Proving the ground-state spin of a dimer of face-sharing t₂g ions with four electrons as the hopping varies

The cluster has six orbitals and four electrons, with model parameters in eV:
- ion A: orbitals a, e and e′ at ε = 0, with e and e′ raised by 0.5; U = 2.5, J = 0.5
- ion B: orbitals a, e and e′ at ε = −0.5, with e and e′ raised by 0.5; U = 2.5, J = 0.5
Each atom has Σ εᵢnᵢ + U Σ nᵢ↑nᵢ↓, plus Kanamori's (U − 5J/2)nᵢnⱼ − 2J Sᵢ·Sⱼ + J(c†ᵢ↑c†ᵢ↓cⱼ↓cⱼ↑ + h.c.) for each pair of its orbitals. The hopping −t Σσ (c†ᵢσ cⱼσ + h.c.) has t = 0.4 for A(a)–B(a); t = −0.1 for A(e)–B(e) and A(e′)–B(e′).

Let H(λ) be this Hamiltonian with every hopping multiplied by λ. E(S) is the finite model's lowest energy with four electrons and total spin S. Which spin is lowest at each point of 1 ≤ λ ≤ 2.4?

Lower bounds are rounded down, intervals where the spin is proved are rounded inwards, and those that contain a crossing outwards. Percentages come from the printed intervals.

Values on a grid prove nothing in between, but each E is a minimum of functions linear in λ, and so is concave. It therefore lies above the chord through any two lower bounds, between their points, and below the straight line ⟨H(λ)⟩ of any one trial state, whose slope is that state's hopping energy per unit λ. The lower bounds below come from verified Cholesky factorizations (the numbers of multiplets are 105 for S = 0 and 105 for S = 1; 0.1 s in all), and the lines from the lowest state at each point, rounded upwards.

λ | E(0) ≥ | line above E(0) | E(1) ≥ | line above E(1) | other spins ≥
1 | 1.8226 | 2.1699 − 0.3471λ | 1.8479 | 2.1858 − 0.3378λ | 1.9506
1.5 | 1.6116 | 2.3504 − 0.4925λ | 1.6232 | 2.4566 − 0.5555λ | 1.8972
1.65 | 1.5348 | 2.4103 − 0.5305λ | 1.5357 | 2.5413 − 0.6093λ | 1.8787
1.8 | 1.4525 | 2.4711 − 0.5658λ | 1.4407 | 2.6208 − 0.6555λ | 1.8593
2.4 | 1.0766 | 2.7105 − 0.6807λ | 1.0063 | 2.8748 − 0.7784λ | 1.6358

The lines above E(1) from λ = 1.8 and 2.4 meet at λ ≈ 2.0667, at a height of 1.2661. The nearest rival chord, under E(0), is at 1.2854 there and clears both ends too, so S = 1 on that whole interval. Between λ = 1.5 and 1.65, the chord under E(1) minus the line 2.3504 − 0.4925λ above E(0) goes from 0.01155 to −0.002075, which gives S = 0 from 1.5 up to 1.627. Between λ = 1.8 and 1.65, the chord under E(0) minus the line 2.6208 − 0.6555λ above E(1) goes from 0.0116 to −0.004425, which gives S = 1 from 1.8 down to 1.692. The points were chosen one at a time, each near the middle of a long stretch that was still open. Using every interval's chords and the lines from its two ends, they decide this much:

point added | proved | share of the range left open
1 and 2.4 | S = 0 on (1, 1.09); S = 1 on (2.12, 2.4) | 74%
1.5 | S = 0 on (1, 1.55); S = 1 on (2.02, 2.4) | 34%
1.8 | S = 0 on (1, 1.59); S = 1 on (1.71, 2.4) | 8.6%
1.65 | S = 0 on (1, 1.657); S = 1 on (1.67, 2.4) | 0.93%

The singlet and the triplet cross somewhere in 1.657 ≤ λ ≤ 1.670. At λ = 1.65 their lines' slopes are −0.5305 and −0.6093, so raising λ favours the triplet.